Thermal correlation of the spin-½ Ising ferromagnet in a tilted field on the hyperhoneycomb lattice at T = 6

The infinite hyperhoneycomb lattice has sites A, B, C and D in each cell (x,y,z). The bonds are A–B, A–B(0,−1,0), A–D(0,0,−1), B–C, C–D, C–D(−1,0,0) and their translates, where a bare letter means cell 0. Each site has Pauli matrices X, Y, Z, and H is the sum of −ZᵢZⱼ over bonds and −2 Xᵢ − 2 Zᵢ over sites. Bound ⟨Z₁Z₂⟩, where spin 1 is on A and spin 2 is on B, in any equilibrium state at temperature T = 6 that has all of H's symmetries.

Bounds are rounded outwards (lower ones down, upper ones up), unless marked "about". Gaps come from the printed numbers.

In equilibrium no local operator a can lower the free energy, which gives the energy–entropy balance ⟨a†[H,a]⟩/T ≥ ⟨a†a⟩ ln(⟨a†a⟩/⟨aa†⟩). The right side is convex, and so at least its tangent (1 + t)⟨a†a⟩ − c⟨aa†⟩ whenever c ≥ eᵗ.

Number the nearby sites 3 = B(0,−1,0), 4 = D(0,0,−1), 5 = A(0,1,0), 6 = C. Then [H, X₁] = −2iY₁Z₂ − 2iY₁Z₃ − 2iY₁Z₄ − 4iY₁ and [H, Z₁] = 4iY₁, and so on. Symmetry, with complex conjugation, reduces the averages needed below to m₁ = ⟨Z₁Z₂⟩, m₂ = ⟨Z₁⟩, m₃ = ⟨X₁⟩, m₄ = ⟨Z₁Z₄⟩, m₅ = ⟨Z₁Z₂Z₃⟩, m₆ = ⟨Z₁Z₂Z₄⟩, m₇ = ⟨Z₂Z₃⟩, m₈ = ⟨Z₂Z₄⟩, m₉ = ⟨Y₁Y₂⟩, m₁₀ = ⟨X₁X₂⟩, m₁₁ = ⟨X₁Z₂⟩, m₁₂ = ⟨X₁Z₂Z₃⟩ and m₁₃ = ⟨X₁Z₂Z₄⟩. Each inequality is scaled to whole numbers.

For a lower bound:
a = X₂ + iY₂ + Z₁X₂ + iZ₁Y₂ has ⟨a†a⟩ = 4 − 4m₁, ⟨aa†⟩ = 4 + 4m₁ + 8m₂ and ⟨a†[H,a]⟩ = −24 + 32m₁ − 16m₂ + 16m₃ + 8m₄ + 8m₅ + 8m₆ − 8m₇ − 8m₈, and with t = −1/4, c = 11/14 gives −81 + 241m₁ + 76m₂ + 56m₃ + 28m₄ + 28m₅ + 28m₆ − 28m₇ − 28m₈ ≥ 0.
a = −iY₂ − Z₂ − iY₁ − Z₁ has ⟨a†a⟩ = 4 + 2m₁ + 4m₃ + 2m₉, ⟨aa†⟩ = 4 + 2m₁ − 4m₃ + 2m₉ and ⟨a†[H,a]⟩ = 16 + 16m₁ + 8m₂ + 12m₃ + 4m₄ + 8m₉ − 4m₁₀ − 8m₁₁ − 4m₁₂ − 4m₁₃, and with t = 1, c = 11/4 gives 34 + 25m₁ + 8m₂ − 102m₃ + 4m₄ + 17m₉ − 4m₁₀ − 8m₁₁ − 4m₁₂ − 4m₁₃ ≥ 0.
a = −iY₂ − Z₂ + iZ₁Y₂ + Z₁Z₂ has ⟨a†a⟩ = 4 − 4m₂ + 4m₃ − 4m₁₁, ⟨aa†⟩ = 4 − 4m₂ − 4m₃ + 4m₁₁ and ⟨a†[H,a]⟩ = 16 − 12m₂ + 24m₃ + 4m₄ − 4m₅ − 4m₆ + 8m₁₀ − 16m₁₁, and with t = 1, c = 11/4 gives 17 − 15m₂ − 45m₃ + 2m₄ − 2m₅ − 2m₆ + 4m₁₀ + 49m₁₁ ≥ 0.
a = X₂ − iY₂ − Z₁X₂ + iZ₁Y₂ has ⟨a†a⟩ = 4 − 4m₁, ⟨aa†⟩ = 4 + 4m₁ − 8m₂ and ⟨a†[H,a]⟩ = 8 + 16m₂ + 16m₃ + 8m₄ − 8m₅ − 8m₆ − 8m₇ − 8m₈, and with t = 3/2, c = 9/2 gives 7 + 21m₁ − 25m₂ + 2m₃ + m₄ − m₅ − m₆ − m₇ − m₈ ≥ 0.
a = X₁X₂ + iX₁Y₂ + iY₁X₂ − Y₁Y₂ has ⟨a†a⟩ = 4 + 4m₁ − 8m₂, ⟨aa†⟩ = 4 + 4m₁ + 8m₂ and ⟨a†[H,a]⟩ = −32 − 16m₁ + 32m₂ + 16m₃ + 16m₄ − 16m₅ − 16m₆ + 16m₇ + 16m₈ − 16m₁₁, and with t = −2, c = 1/7 gives −2 + 5m₁ − 4m₂ + 7m₃ + 7m₄ − 7m₅ − 7m₆ + 7m₇ + 7m₈ − 7m₁₁ ≥ 0.
Added with weights 7, 4, 4, 16, 24, these make −299 + 2243m₁ + 8m₂ + 4m₃ + 404m₄ + 4m₅ + 4m₆ − 44m₇ − 44m₈ + 68m₉ − 4m₁₁ − 16m₁₂ − 16m₁₃ ≥ 0. As no m exceeds 1 in size, m₁ ≥ −317/2243, about −0.141.

For an upper bound:
a = X₂ + iY₂ − Z₁X₂ − iZ₁Y₂ has ⟨a†a⟩ = 4 + 4m₁ − 8m₂, ⟨aa†⟩ = 4 − 4m₁ and ⟨a†[H,a]⟩ = −8 + 16m₃ + 8m₄ − 8m₅ − 8m₆ + 8m₇ + 8m₈ − 16m₁₁, and with t = 1/2, c = 5/3 gives −1 − 19m₁ + 18m₂ + 4m₃ + 2m₄ − 2m₅ − 2m₆ + 2m₇ + 2m₈ − 4m₁₁ ≥ 0.
a = −iY₂ − Z₂ + Z₁X₂ has ⟨a†a⟩ = 3 + 2m₁ + 2m₃, ⟨aa†⟩ = 3 − 2m₁ − 2m₃ and ⟨a†[H,a]⟩ = 12 + 12m₁ + 16m₂ + 14m₃ + 4m₄ + 4m₇ + 4m₈ + 4m₉ + 4m₁₁ + 2m₁₂ + 2m₁₃, and with t = 3/2, c = 9/2 gives 24 − 36m₁ + 8m₂ − 35m₃ + 2m₄ + 2m₇ + 2m₈ + 2m₉ + 2m₁₁ + m₁₂ + m₁₃ ≥ 0.
a = X₂ − iY₂ + Z₁X₂ − iZ₁Y₂ has ⟨a†a⟩ = 4 + 4m₁ + 8m₂, ⟨aa†⟩ = 4 − 4m₁ and ⟨a†[H,a]⟩ = 24 + 32m₁ + 64m₂ + 16m₃ + 8m₄ + 8m₅ + 8m₆ + 8m₇ + 8m₈ + 16m₁₁, and with t = 2, c = 15/2 gives 33 − 55m₁ − 20m₂ + 4m₃ + 2m₄ + 2m₅ + 2m₆ + 2m₇ + 2m₈ + 4m₁₁ ≥ 0.
The positive operator (1 − Z₂Z₄)(1 − Z₁Z₄) gives 1 + m₁ − m₄ − m₈ ≥ 0.
Added with weights 9, 2, 9, 39, these make 375 − 699m₁ − 2m₂ + 2m₃ + m₄ + 40m₇ + m₈ + 4m₉ + 4m₁₁ + 2m₁₂ + 2m₁₃ ≥ 0. As no m exceeds 1 in size, m₁ ≤ 433/699, about 0.619.

Imposing this for every a on k connected sites, at 12 equally spaced t up to ±1.1, with stationarity and positive density matrices on k + 1 sites, is a semidefinite program. Gaps are relative to the last interval's midpoint, 0.352.
k | shapes of k sites | unknown averages | m₁ ≥ | m₁ ≤ | gap | time
1 | 1 | 10 | −0.106 | 0.987 | 311% | 0.09 s
2 | 2 | 43 | 0.244 | 0.496 | 72% | 0.3 s
3 | 2 | 284 | 0.285 | 0.418 | 38% | 6 s

At k = 3, the range is [−0.713, 0.850] without the balance inequalities, [0.282, 0.850] with only the negative t, [0.141, 0.421] with only the positive t, and [0.269, 0.505] with four t up to ±0.9. Leaving out stationarity gives [0.266, 0.436]. At other temperatures, with the t spaced to suit, it is [0.046, 0.054] at T = 24, [0.105, 0.138] at T = 12, [0.652, 0.850] at T = 3 and [0.837, 0.850] at T = 3/2.